Moment hierarchy for the transverse-field Ising ferromagnet on the J₁–J₂ triangular lattice, J = (−1, −0.8), h = 8

Spins 1/2 with Pauli matrices X, Y, Z sit on the infinite J₁–J₂ triangular lattice. Its 2D cell has one site (A), and A(1,0) is A shifted by (1,0) cells. Each cell's six bonds form two symmetry classes:
class 1, J₁ = −1: A–A(1,0), A–A(0,1), A–A(1,−1) (first neighbours, making a connected net)
class 2, J₂ = −0.8: A–A(1,1), A–A(2,−1), A–A(1,−2) (second neighbours, making separate nets)
H = Σ J ZᵢZⱼ − h Σ Xᵢ counts each bond once, with h = 8. Bound the ground-state energy per site, e.

Bounds and proved ranges are rounded outwards (lower ends down, upper ends up). Gaps and percentages come from the printed numbers.

Let z₁, z₂ be the means of ⟨ZZ⟩ over each class and x that of ⟨X⟩ over the sites. Then e = −3z₁ − 2.4 z₂ − 8x. A site's X term anticommutes with its half of its bonds, of norm 5.4. Their squares add, so e ≥ −√(8² + 5.4²) ≥ −9.6520.

Any state bounds e from above. These repeat a unit along the given cell vectors, perhaps with commuting or disjoint gates on top, so that interval arithmetic can evaluate them on the infinite lattice.
optimized unit | repeated by | e ≤
one unentangled spin | (1,0) (0,1) | −8.3629
one spin with 6 commuting gates exp(−iθSᶻSᶻ), one a bond, in local axes | (1,0) (0,1) | −8.4076
one 16-site cluster | (3,2) (2,−4) | −8.3899
one 16-site cluster joined by three 4-site gates | (3,2) (2,−4) | −8.3992

The matrix ⟨P†Q⟩ over any list of operators is positive semidefinite in every state. A ground state averaged over symmetries keeps its energy, so entries can be equated under translations and 12 point operations, and many vanish or coincide by spin symmetries and time reversal. Optimizing over the remaining entries, or moments, is a semidefinite program, whose dual certificate is verified in interval arithmetic. The list is centred on A, with 1 included, and reach is the sum of an operator's sites' distances from the centre, in bonds. For example, with A, A(1,0), A(1,1), A(−1,0) as sites 0 to 3, the matrix's real part includes
P \ Q | Z₀ | Z₁ | Z₂ | Z₃ | iY₀
Z₀ | 1 | z₁ | z₂ | z₁ | x
Z₁ | z₁ | 1 | z₁ | ⟨Z₁Z₃⟩ | 0
Z₂ | z₂ | z₁ | 1 | ⟨Z₂Z₃⟩ | 0
Z₃ | z₁ | ⟨Z₁Z₃⟩ | ⟨Z₂Z₃⟩ | 1 | 0
iY₀ | x | 0 | 0 | 0 | 1

rung | operators added (how many) | moments | e ≥ | relative gap to −8.4076 | uncertified z₁, z₂, x | seconds
1 | X, Y, Z to reach 1 (39); H's own bond strings to reach 1 (12) | 30 | −8.5852 | 2.1% | 0.43, 0.43, 0.78 | <0.1
2 | X, Y, Z to reach 2 (129); H's own bond strings to reach 2 (42) | 132 | −8.4880 | 0.96% | 0.44, 0.42, 0.77 | 0.2
3 | other Pauli strings on bonds to reach 2 (336) | 900 | −8.4453 | 0.45% | 0.41, 0.41, 0.78 | 3
4 | X, Y, Z to reach 4 (471); H's own bond strings to reach 4 (192) | 2007 | −8.4308 | 0.28% | 0.42, 0.41, 0.77 | 31

Starting from rung 3's −8.4453, each group of operators is either dropped or extended by one shell, and the extensions' gains were used to choose rung 4:
operators | e ≥ if dropped | next reach (how many) | moments | e ≥ if extended
X, Y, Z | −8.5159 | 3 (273) | 1181 | −8.4343
H's own bond strings | −8.4454 | 3 (114) | 1121 | −8.4451
other Pauli strings on bonds | −8.4880 | not run | – | –
Dropping X, Y, Z costs most, 0.0706 or 187% of that rung's gap. Of the extensions that were run, that of X, Y, Z gains most, 0.011 or 29% of that rung's gap.

Rung 4 raises the −9.6520 found by hand to −8.4308, with a separate certificate that isn't printed. So −8.4308 ≤ e ≤ −8.4076, which is 0.0447 to 0.0679 below the unentangled state's −8.3629. Quantum Monte Carlo on 900 sites at temperature 1/10 gives an uncertified −8.4137 ± 0.0024. Minimizing and maximizing a mean under rung 3 and e ≤ −8.4076 bounds it too.
symmetry-averaged mean | rung 4, uncertified | best trial state | proved range
z₁ | 0.418 | 0.425 | 0.275 to 0.536
z₂ | 0.409 | 0.419 | 0.263 to 0.532
x | 0.774 | 0.766 | 0.690 to 0.868
ZZ on A–A(2,0) (2 steps) | 0.394 | not run | 0.238 to 0.524
ZZ on A–A(2,1) (2 steps) | 0.388 | not run | 0.231 to 0.522
ZZ on A–A(3,1) (3 steps) | 0.382 | not run | 0.229 to 0.525
ZZ on A–A(4,0) (3 steps) | 0.380 | not run | not run
ZZ on A–A(5,0) (4 steps) | 0.378 | not run | not run

At other values of h, rung 3 and a state with commuting gates, its repeating unit and angles chosen afresh for each row, give these bounds, beside the rung's uncertified means:
h | e ≥ | e ≤ | relative gap | z₁ | z₂ | x | ZZ on A–A(2,0)
2 | −5.5856 | −5.5853 | 0.0054% | 0.97 | 0.97 | 0.19 | 0.97
4 | −6.1461 | −6.1431 | 0.049% | 0.86 | 0.86 | 0.38 | 0.86
6 | −7.0937 | −7.0795 | 0.20% | 0.68 | 0.68 | 0.57 | 0.67
10 | −10.1969 | −10.1594 | 0.37% | 0.14 | 0.12 | 0.95 | 0.09
12 | −12.1391 | −12.1270 | 0.10% | 0.07 | 0.06 | 0.98 | 0.03
16 | −16.0934 | −16.0900 | 0.021% | 0.04 | 0.03 | 0.99 | 0.01